Ground-state energy of soft matter in 3 dimensions with the double-Gaussian potential exp(−1.5r²) − 0.5 exp(−6r²)

Identical classical particles lie in 3 dimensions at mean density 1, with the pair energy v(r) = exp(−1.5r²) − 0.5 exp(−6r²). They may coincide. Bound e₀, the infimum of the energy per particle e over all periodic configurations, with any cell and any number of particles in it.

Bounds are rounded outwards (lower ones down, upper ones up). Unless stated otherwise, gaps come from the printed bounds, and shares of the gap are rounded so that they add up.

Poisson summation gives, for any smooth and rapidly falling radial h,
e = [ĥ(0) − h(0)]/2 + ½ Σ n (v − h)(r) + ½ Σ m ĥ(k),
where n is the mean number of partners at distance r, m ≥ 0 is the Bragg intensity at |k| > 0 (1 for each reciprocal vector of a lattice), and transforms use exp(−2πik·x). The first term is Cohn and Kumar's bound if h ≤ v and ĥ ≥ 0. Numerically v̂(0) = 2.8416, and v̂ dips to −0.036 at k = 0.92, so h = v isn't allowed. The bcc crystal has its first Bragg shell at 1.122, and putting that at the dip would take (1.122/0.92)³ = 1.8 particles per site.

The best trial crystal from a wider scan, and four of its rivals, with each pair on a site costing v(0) = 0.5. Both v and e use the unrounded r, and e covers all shells, with the tail bounded.
crystal | per site | first three r (n) on other sites | v(r) | e, at most
bcc | 3 | 1.574 (24), 1.817 (18), 2.57 (36) | 0.0244, 0.00706, 4.99×10⁻⁵ | 0.8569
fcc | 3 | 1.619 (36), 2.289 (18), 2.804 (72) | 0.0196, 0.000385, 7.55×10⁻⁶ | 0.8570
ideal hcp | 3 | 1.619 (36), 2.289 (18), 2.644 (6) | 0.0196, 0.000385, 2.80×10⁻⁵ | 0.8570
bcc | 2 | 1.375 (16), 1.587 (12), 2.245 (24) | 0.0587, 0.0228, 0.000521 | 0.8639
fcc | 2 | 1.414 (24), 2 (12), 2.449 (48) | 0.0498, 0.00248, 0.000123 | 0.8654
Thick alternating slabs of two crystals do better: bcc with 3 per site (volume 0.97 per particle, e ≤ 0.88641) and bcc with 2 per site (volume 1.08 per particle, e ≤ 0.77160). The lever rule gives them 8/11 and 3/11 of the particles, so e₀ ≤ 0.8551.

A certificate of degree 3. With x = 0.5πr² and y = πk²/0.5, the transform takes x, x², x³ times e⁻ˣ to 1.5 − y, 3.75 − 5y + y², 13.125 − 26.25y + 10.5y² − y³ times 0.5^(−3/2) e⁻ʸ. So
h = (0.4995 + 0.1339x + 0.05255x² − 0.01063x³) e⁻ˣ has
ĥ = 0.5^(−3/2) (0.75789375 − 0.1176125y − 0.059065y² + 0.01063y³) e⁻ʸ.
Interval arithmetic proves h ≤ v and ĥ ≥ 0. It's nearly tight at r = 0 (v = 0.5000, h = 0.4995), r = 1.58 (v = 0.02364, h = 0.02361) and k = 0.85 (ĥ = 3.7×10⁻⁵). With ĥ(0) = 2.1436 it gives e₀ ≥ 0.822.

Higher degrees, verified in the same way, with the best of five widths. Gaps are relative to the correlation energy, 0.5657, by which the upper bound undercuts the 1.4208 of uncorrelated particles. The shells (uncertified) are the first with a weight over 0.001 in the relaxed optimum, the cheapest n, m ≥ 0 that obey Poisson's formula to that degree. No configuration need have them.
degree | x/πr² | r (n) | k (m) | lower bound | gap | seconds (for that width)
3 | 0.5 | 0 (1.54), 1.584 (37.5) | 0.849 (14.8) | 0.8233 | 5.6% | 0.02
7 | 0.5 | 0 (1.57), 1.567 (34.8), 2.632 (87.6) | 0.835 (13.5), 1.404 (34.5) | 0.8319 | 4.1% | 0.06
15 | 0.5 | 0 (1.57), 1.565 (34.5), 2.567 (65.2) | 0.833 (13.4), 1.367 (25.3) | 0.8328 | 3.9% | 0.07
27 | 0.8 | 0 (1.58), 1.565 (34.5), 2.564 (64.1) | 0.833 (13.4), 1.365 (24.9) | 0.8328 | 3.9% | 0.2
41 | 1 | 0 (1.57), 1.565 (34.5), 2.564 (64) | 0.833 (13.4), 1.365 (24.9) | 0.8328 | 3.9% | 0.3
So 0.8328 ≤ e₀ ≤ 0.8551.

The gap, from unrounded values, shell by shell in the best trial state (within a slab, m is multiplied by its density):
crystal, per site | shell | n or m | share of gap
bcc, 3 | r = 0 | 2 | under 0.1%
bcc, 3 | r = 1.558 | 24 | 0.1%
bcc, 3 | k = 0.786 | 12.4 | 26.8%
bcc, 3 | k = 1.112 | 6.19 | 16.1%
bcc, 2 | r = 0 | 1 | under 0.1%
bcc, 2 | r = 1.41 | 16 | 16.0%
bcc, 2 | k = 0.868 | 11.1 | 2.7%
bcc, 2 | k = 1.228 | 5.56 | 1.2%
The density difference between the slabs, which is intensity near k = 0, supplies 11.2%. Farther shells supply 25.9%.

The last h also proves e₀ ≥ 1.0828ρ − 0.25 at every density ρ. If no two particles are closer than r₀, h ≤ v is only needed beyond it, and degree 41 gives e ≥ 0.8368 for r₀ = 0.05, e ≥ 0.8483 for r₀ = 0.1 and e ≥ 0.8870 for r₀ = 0.2. So no configuration that keeps all particles 0.2 apart can reach e₀.